Zero-point energy of FPO with the exact kinetic energy

In FPO, let ρ₁ and ρ₂ be the vectors from the central P to F and O, in units of 1.593 and 1.459 Å, and θ the angle between them. Put uᵢ = 1/|ρᵢ|, zᵢ = 1 − uᵢ and d = cos θ + 0.344. With the commonest isotopes and the centre of mass removed, in cm⁻¹,

H = −0.3497∇₁² − 0.4951∇₂² − (0.4631∇₁ + 0.5056∇₂)² + V₁ + V₂ + (0.3497u₁² + 0.4951u₂²)(43800d² + 5000d³) + W,
V₁ = 289000z₁² − 389000z₁³ + 20000000z₁⁶,
V₂ = 577000z₂² − 553000z₂³ + 9000000z₂⁶,
W = 40000z₁z₂ − 9100z₁u₁d − 18000z₂u₂d.

The potential was fitted to B3LYP/def2-TZVPP gradients near equilibrium, except for the sixth powers, which were added to keep each Vᵢ above most of its quadratic term. The rounded numbers define H. Bound the lowest of its levels E₀ ≤ E₁ ≤ … with zero angular momentum. All claims are about this model, not about experiment.

Bounds, including any figure marked "at least", are rounded outwards (lower ones down, upper ones up), and the coefficients of inequalities in the safe direction. Gaps and percentages come from the printed bounds.

Three steps lead to a solvable operator below H. The term with the sum of gradients is the central P atom's kinetic energy, which is nonnegative and is dropped. By Sturm's theorem V₁ ≥ 239000z₁² and V₂ ≥ 473000z₂². And completing squares, 40000z₁z₂ ≥ −18400z₁² − 21800z₂², −9100z₁u₁d ≥ −7500z₁² − 7900·0.3497u₁²d² and −18000z₂u₂d ≥ −20800z₂² − 7900·0.4951u₂²d².

At zero angular momentum ψ depends only on the lengths ρᵢ and on c = cos θ, and on ρ₁ρ₂ψ each −∇ᵢ² acts as −∂²/∂ρᵢ² + uᵢ²L², with L² = −∂_c(1 − c²)∂_c. What is left therefore separates, since both bonds see the same angular operator L² + 35900d² + 5000d³. Its lowest levels λ are at least 177.03, 531.22 and 883.77, as found in Legendre polynomials with the potential among high degrees replaced by its minimum.

Each bond is then a Kratzer problem k(−∂²/∂ρ² + λu²) + Dz², with levels D(1 − g/n²) for g = D/k and n = v + ½ + √(g + λ + ¼), v = 0, 1, …. For P–F, k = 0.3497 and D = 239000 − 18400 − 7500 = 213100, so g ≈ 609379 and the lowest has n − √g ≈ 0.613541 and an energy of at least 334.58. For P–O, k = 0.4951 and D = 473000 − 21800 − 20800 = 430400, so g ≈ 869319 and the lowest has n − √g ≈ 0.595064 and an energy of at least 548.85. Adding the two bonds' energies at the same λ, for quanta (v₁, v₂, angular), gives E₀ ≥ 883.43 from (0, 0, 0), E₁ ≥ 1181.85 from (0, 0, 1), E₂ ≥ 1427.07 from (1, 0, 0) and E₃ ≥ 1478.59 from (0, 0, 2) (200 ms).

That bound on E₀ is 377 under the best upper bound below, or 30% of E₀. In the best trial state below (uncertified), the central atom's kinetic energy accounts for 213 of it, the lowered stretching curves for 92 and the cross terms for 56; the other 16 is gained by relaxing the state.

Temple's inequality needs a bound on E₁ above E₀ ≈ 1260.2, and 1181.85 is below it. Call the separable operator H₀. The levels of H₀ + t(H − H₀) rise with t, so a lower bound at one t holds at all larger t, and for H. If at some t a level's Ritz value is under the known bound on the next, Lehmann's method bounds that level and all lower ones from below. Starting from the separable state (1, 0, 0), with 520 functions (29 s):

t | known | Ritz value of the level beneath, at this t | new bounds
0.44 | E₂ ≥ 1427.07 | 1406.9 | E₁ ≥ 1406.8

Now take ρ₁^717.2 exp(−716ρ₁) ρ₂^877.9 exp(−877ρ₂) (1 − cos θ)^100(1 + cos θ)^49 times a polynomial in ρ₁, ρ₂ and cos θ. All integrals are rational multiples of its norm (4.1 s). The Ritz energy ε is an upper bound, and with E₁ ≥ 1406.8 and the variance σ², Temple's lower bound is ε − σ²/(1406.8 − ε), provided that the denominator is positive.

degree | functions | ε | σ² | Temple's bound | gap/E₀
0 | 1 | 1279 | 26970 | 1067 | 17%
2 | 10 | 1262 | 2405 | 1244 | 1.4%
4 | 35 | 1260.3 | 152.2 | 1259.2 | 0.087%
6 | 84 | 1260.211 | 6.598 | 1260.165 | 0.0037%
8 | 165 | 1260.2090 | 0.2798 | 1260.2070 | 0.00016%
10 | 286 | 1260.20895 | 0.01609 | 1260.20883 | 9.5×10⁻⁶%

So 1260.20883 ≤ E₀ ≤ 1260.20895 for FPO. The harmonic frequencies of this H are 1313.39, 805.86 and 409.65, and half their sum, 1264.45, is too high by at least 4.2. The best state has ⟨z₁⟩ = 0.00295, ⟨z₂⟩ = 0.00206 and ⟨d⟩ = −0.00028, uncertified.

Gaps and ratios use the printed bounds unless stated. Intermediate decimals and uncertified values are each rounded from full precision, but the half sum and the gain from relaxing use the printed ones. The final lower bound is the row of degree 10.